Closed-walk bounds for the Γ-matrix Kitaev model on a partly triangle-decorated hyperhoneycomb lattice, K = (1, 1, 1)

Spins 3/2, each with five anticommuting Hermitian matrices Γ that square to 1, sit on the infinite hyperhoneycomb lattice with an extra site joined to both ends of each bond of one kind. Its 3D cell has six sites (A1 to A4, B1, B2), and A2(0,1,0) is A2 shifted by (0,1,0) cells. Each cell's ten bonds form three symmetry classes:
class 1, K₁ = 1: A1–A4, A2–A3 (original bonds, making dimers)
class 2, K₂ = 1: A1–B1, A2–B2, A3–B2, A4–B1 (making three-site paths)
class 3, K₃ = 1: A1–A2, A1–A2(0,1,0), A3–A4(0,0,−1), A3–A4(1,0,−1) (original bonds, making chains)
A site uses a different Γ for each of its bonds in H = Σ K ΓᵢΓⱼ. Bound the ground-state energy per site, e, without assuming a flux sector.

Bounds are rounded outwards (lower ones down, upper ones up). Gaps come from the printed bounds.

Kitaev's mapping turns H into free Majorana fermions with conserved bond signs uᵢⱼ = −uⱼᵢ = ±1. For the best signs, e = −⟨|ε|⟩/2, averaged over the eigenvalues ε of Mᵢⱼ = iKuᵢⱼ. Row sums show |ε| ≤ 4. The moments μₙ = ⟨εⁿ⟩ count closed walks, and odd loops cancel against their reverses. Let w₁, w₂, w₃, w₄, w₅ be the mean product of iu around these loops, from −1 (π flux) to 1:
w₁: A1–A2–A3–A4(1,0,−1)–A3(1,0,0)–A2(1,0,0)–A1(1,0,0)–A4(1,0,0)–A3(0,0,1)–A4, four decagons a cell
w₂: A1–A2–A3–A4(1,0,−1)–A3(1,0,0)–A2(1,0,0)–A1(1,0,0)–B1(1,0,0)–A4(1,0,0)–A3(0,0,1)–A4–B1, eight dodecagons a cell
w₃: A1–A2–B2–A3–A4(1,0,−1)–A3(1,0,0)–A2(1,0,0)–A1(1,0,0)–B1(1,0,0)–A4(1,0,0)–A3(0,0,1)–A4, eight dodecagons a cell
w₄: A1–A2–B2–A3–A4(1,0,−1)–A3(1,0,0)–A2(1,0,0)–A1(1,0,0)–A4(1,0,0)–A3(0,0,1)–A4–B1, eight dodecagons a cell
w₅: A1–A2–A3–A4(1,0,−1)–A3(1,0,0)–A2(1,0,0)–A1(1,0,0)–A2(1,1,0)–A3(1,1,0)–A4(1,1,−1)–A3(0,1,0)–A2(0,1,0), two dodecagons a cell
With ΣK² = 4 at A1 and 2 at B1,
  μ₂ = 10/3
  μ₄ = 62/3
  μ₆ = 454/3
  μ₈ = 3598/3
  μ₁₀ = 29870/3 + (40/3)w₁
  μ₁₂ = 255722/3 + 480w₁ + 32w₂ + 32w₃ + 32w₄ + 8w₅
  μ₁₄ = 2238022/3 + 10472w₁ + 1120w₂ + 1120w₃ + 1120w₄ + 336w₅ + (392/3)v
where −1 ≤ v ≤ 1 averages the 28 further loops a cell that 14 steps can trace.

Cauchy–Schwarz gives e ≥ −√μ₂/2 ≥ −0.9129. An even polynomial that touches t = |ε| from above at 1 and 3 uses more:
  171 + 235t² − 23t⁴ + t⁶ − 384t = (t − 1)²(t − 3)²(19 + 8t + t²) ≥ 0.
Averaging gives 384⟨|ε|⟩ ≤ 1891/3 for any flux. So e ≥ −1891/2304 > −0.8208.

For a trial sector, take u = 1 along each bond as listed, but −1 on A1–A4, A3–B2, A3–A4(1,0,−1), A1(0,0,1)–A2(0,1,1) and A3(0,0,1)–A4(1,0,0), repeated by (1,0,0), (0,2,0) and (0,1,−1). Then w₁ = 1, w₂ = 0, w₃ = −1/2, w₄ = −1/2 and w₅ = 1, and this sector has μ₄ = 62/3 and μ₆ = 454/3. Hölder's inequality gives e ≤ −√(μ₂³/μ₄)/2 ≤ −0.6693, and polynomials under |ε| of degree 8, 12, 16 and 32 give −0.7337, −0.7530, −0.7626 and −0.7755. An uncertified band sum is −0.7809.

Any even polynomial above |ε| on [0, 4] bounds e from below once every loop is given its worst flux. A linear program picks one of each degree, and Sturm's theorem checks it. The last two columns describe the uncertified optimum, and like the gap they use the loop relations.
degree | loop types | e ≥ | with loop relations | relative gap to −0.7755 | touches at t | w₁, w₂, w₃, w₄
2 | 0 | −0.9129 | −0.9129 | 18% | 1.8 | –
4 | 0 | −0.8703 | −0.8703 | 12% | 1.6, 4.0 | –
6 | 0 | −0.8164 | −0.8164 | 5.3% | 1.0, 2.7 | –
8 | 0 | −0.8103 | −0.8103 | 4.5% | 1.0, 2.7, 4.0 | –
10 | 1 | −0.7975 | −0.7975 | 2.8% | 0.7, 2.1, 3.0 | 1
12 | 5 | −0.7956 | −0.7955 | 2.6% | 0.7, 2.0, 2.9, 4.0 | 1, −1, −1, −1
14 | 11 | −0.7912 | −0.7904 | 1.9% | 0.6, 1.7, 2.5, 3.0 | 0.08, 0.08, −1, −1
16 | 26 | −0.7905 | −0.7892 | 1.8% | 0.5, 1.6, 2.5, 3.0, 4.0 | 0.34, −0.5, −0.58, −0.58
18 | 63 | −0.7886 | −0.7867 | 1.4% | 0.5, 1.4, 2.2, 2.8, 3.1 | 0.23, −0.14, −0.68, −0.68
The 806 loop relations at degree 18 are among the linear inequalities that follow when two loops' signs fix that of a third.

The best lower bound is the table's entry for degree 18 with loop relations, from a separate polynomial that isn't printed. So −0.7867 ≤ e ≤ −0.7755. The 0.0112 between the bounds is too wide for this energy argument to fix the sign of w₁, w₂ or w₃. Only w₁, w₂ and w₃ were tested in this way.